The best order of 6 unequal ions in a quartic well

6 classical particles move on the x axis: 2 of kind A (charge q = 1, trap energy 0.25x⁴), 2 of kind B (charge q = 2, trap energy 0.5x⁴), 1 of kind C (charge q = 3, trap energy 0.75x⁴) and 1 of kind D (charge q = 9, trap energy 2.25x⁴). A pair at distance r adds qq′/r. Find the order in the ground state, and enclose its energy E₀.

Bounds, including the cost of other orders, are rounded outwards (lower ones down, upper ones up), and the closest rival's energy down and its slack up. Percentages come from the printed bounds.

In a fixed order each pair energy is convex in x′ − x, so it lies above its tangent at trial positions, a constant force qq′/r². The particles then decouple. With G the net force on one from the others, minimizing qx⁴/4 − Gx gives E ≥ E_trial − Σ [qx⁴/4 − Gx + ¾(G⁴/q)^(1/3)] for that whole order. Take ACBBAD at −2.183, −1.566, −0.863, −0.217, 0.347, 1.371. For each later particle, a row gives the distance, the pair energy and the force on that particle.
A₁ | 0.617, 4.862237, 7.88 | 1.32, 1.515152, 1.148 | 1.966, 1.017294, 0.517 | 2.53, 0.395257, 0.156 | 3.554, 2.532358, 0.713
C₂ | 0.703, 8.534851, 12.141 | 1.349, 4.447739, 3.297 | 1.913, 1.568217, 0.82 | 2.937, 9.193054, 3.13
B₃ | 0.646, 6.19195, 9.585 | 1.21, 1.652893, 1.366 | 2.234, 8.057296, 3.607
B₄ | 0.564, 3.546099, 6.287 | 1.588, 11.335013, 7.138
A₅ | 1.024, 8.789063, 8.583
particle | G | qx³ | slack
A₁ | −10.414 | −10.403 | 4.18×10⁻⁶
C₂ | −11.508 | −11.521 | 3.93×10⁻⁶
B₃ | −1.269 | −1.285 | 3.04×10⁻⁵
B₄ | −0.026 | −0.02 | 5.18×10⁻⁵
A₅ | 0.046 | 0.042 | 2.41×10⁻⁵
D₆ | 23.171 | 23.193 | 4.72×10⁻⁶
The rows' pair energies sum to 10.322298 + 23.743861 + 15.902139 + 14.881112 + 8.789063, and the trap adds 18.419446. The minimum for ACBBAD is therefore in [92.0577, 92.0580].

trial for ACBBAD | lower | upper | gap/E₀
equal spacing 0.7 from −2.25, matched to the equilibrium | 60 | 95 | 38%
equilibrium rounded to 0.1 | 86.5 | 92.3 | 6.3%
equilibrium rounded to 0.01 | 91.72 | 92.07 | 0.38%
equilibrium rounded to 0.001 | 92.05779 | 92.05792 | 0.00014%

The closest rival, ABCBAD, taken at −2.2, −1.68, −0.98, −0.23, 0.34, 1.37, has the unbalanced forces −0.141, 0.307, −0.193, −0.078, −2×10⁻⁵, −0.097, so it can't go below its energy less its slack, 92.177 − 0.013 = 92.164. Certifying all 90 orders (up to reflection) at their equilibria, in interval arithmetic, took 0.2 s. The table has the lowest 14 and the highest two.
rank | order | spacings | E, at least
1 | ACBBAD | 0.62, 0.70, 0.65, 0.56, 1.02 | 92.05790
2 | ABCBAD | 0.52, 0.70, 0.75, 0.57, 1.03 | 92.176
3 | BCBAAD | 0.71, 0.71, 0.53, 0.43, 1.00 | 92.190
4 | BCABAD | 0.71, 0.58, 0.52, 0.56, 1.02 | 92.252
5 | ACBABD | 0.62, 0.70, 0.51, 0.54, 1.19 | 92.257
6 | ADABCB | 1.01, 1.06, 0.58, 0.74, 0.72 | 92.315
7 | ABCABD | 0.52, 0.69, 0.61, 0.55, 1.20 | 92.338
8 | BBCAAD | 0.61, 0.70, 0.62, 0.44, 1.01 | 92.355
9 | ACABBD | 0.62, 0.57, 0.50, 0.67, 1.19 | 92.357
10 | ACBBDA | 0.63, 0.72, 0.68, 1.24, 1.01 | 92.368
11 | CBBAAD | 0.70, 0.62, 0.52, 0.43, 1.00 | 92.397
12 | AACBBD | 0.41, 0.57, 0.73, 0.68, 1.20 | 92.418
13 | BACBAD | 0.49, 0.57, 0.74, 0.57, 1.03 | 92.441
14 | ABBCAD | 0.52, 0.60, 0.73, 0.68, 1.05 | 92.450
89 | BAADBC | 0.50, 0.40, 0.98, 1.22, 0.75 | 96.04
90 | BAADCB | 0.50, 0.40, 0.99, 1.35, 0.75 | 96.07
The first equilibrium's energy is at most 92.05791. So 92.05790 ≤ E₀ ≤ 92.05791, and the ground state is ACBBAD. Any inequivalent order costs at least 0.11 more, about 0.12% of E₀.